Delsarte–Yudin bounds for 9 axes on ℝP² with the frame potential (1 − r²)^(7/2)

N = 9 undirected axes in ℝ³ act as classical particles. Two at an angle θ have the distance r = sin θ. The energy E sums (1 − r²)^(7/2) over all 36 pairs, and E₀ is its minimum. Particles may coincide.

Bounds are rounded outwards (lower ones down, upper ones up). Gaps and the slack on the trial come from the printed bounds.

With t = cos²θ, a pair has f(t) = t^(7/2). The zonal polynomials of ℝP² are P₁ = (3t − 1)/2, P₂ = (35t² − 30t + 3)/8, P₃ = (231t³ − 315t² + 105t − 5)/16, P₄ = (6435t⁴ − 12012t³ + 6930t² − 1260t + 35)/128, P₅ = (46189t⁵ − 109395t⁴ + 90090t³ − 30030t² + 3465t − 63)/256, … By the addition theorem, each structure factor S_k = 1 + (2/9) Σ_pairs P_k(t) is a sum of squares. For h = Σ c_k P_k,
E = 40.5 c₀ − 4.5 h(1) + Σ_pairs (f − h) + 4.5 Σ_(k≥1) c_k S_k,
so E₀ ≥ 40.5 c₀ − 4.5 h(1) if h ≤ f and c₁, c₂, … ≥ 0. Numerically f = 0.125 + 0.438 P₁ + 0.328 P₂ + 0.102 P₃ + 0.00830 P₄ − 0.000570 P₅ + 0.000102 P₆ − (2.68×10⁻⁵) P₇ + … The negative P₅ term rules out h = f.

Linear programs find h, and interval arithmetic proves h ≤ f. The dual optimum (uncertified) gives a particle w partners at each contact point t, and its first negative S_k shows the least degree worth trying next.
degree | t (w) with w ≥ 0.01 | f(t) | lower bound | next S_k ≤ −0.002 (k ≤ 30) | seconds
1 | 0.25 (8) | 0.008 | 0.281 | S₂ = −1.3 | 0.08
2 | 0 (3), 0.4 (5) | 0, 0.04 | 0.910 | S₅ = −0.59 | 0.04
5 | 0.013 (3.2), 0.408 (4.8) | 3×10⁻⁷, 0.043 | 0.9387 | S₁₆ = −0.027 | 0.05
16 | 0 (0.06), 0.013 (3.1), 0.408 (4.8) | 0, 3×10⁻⁷, 0.043 | 0.9387 | – | 0.07

The best of 300 descents has, numerically, the point group D3d, 3 kinds of site (3 + 3 + 3) and the Delaunay coordinations 5 (×6), 6 (×3). Its pairs lie at t = 0.00021 (×6), 0.00041 (×3), 0.01553 (×3), 0.16499 (×3), 0.29625 (×6), 0.41872 (×6), 0.42336 (×3), 0.47099 (×3), 0.50873 (×3), where f = <10⁻¹², 1×10⁻¹², 4.664×10⁻⁷, 0.001824, 0.01415, 0.04750, 0.04937, 0.07170, 0.09391 (at the unrounded t). Its S_k start 0.014, 0.0035, 0.72, 2.5, 0.051, 0.96, 0.88. Its verified energy gives 0.9387 ≤ E₀ ≤ 1.0204. Relative to the upper bound, the gap is 72% at degree 1, 11% at 2, 8.0% at 5 and 8.0% at 16.

A short certificate is exactly
h = 0.075 + 0.246 P₁ + 0.135 P₂ + 0.011 P₅,
with h ≤ f proved on 11 subintervals. It has h(1) = 0.467 against f(1) = 1, so E₀ ≥ 0.9360. Its slack on the trial is 0.0844. From unrounded values, the S_k supply 24.4% of that, including S₁ (18.9%), S₂ (2.5%) and S₅ (3.0%). The table shares out the rest, assigning the trial's pairs to the nearest local minimum of f − h.
t | P₁, P₂, P₅ | f | h | pairs | share of slack
0.009 | −0.487, 0.342, −0.134 | 7×10⁻⁸ | −3×10⁻⁵ | 15 | 18.4%
0.408 | 0.112, −0.427, −0.151 | 0.0434 | 0.0433 | 21 | 57.2%

The same h gives E₀ ≥ 0.0375N² − 0.2335N for every N.
N | lower | upper
7 | 0.2030 | 0.2594
8 | 0.532 | 0.644
9 | 0.9360 | 1.0204
10 | 1.4150 | 1.4929
11 | 1.969 | 2.202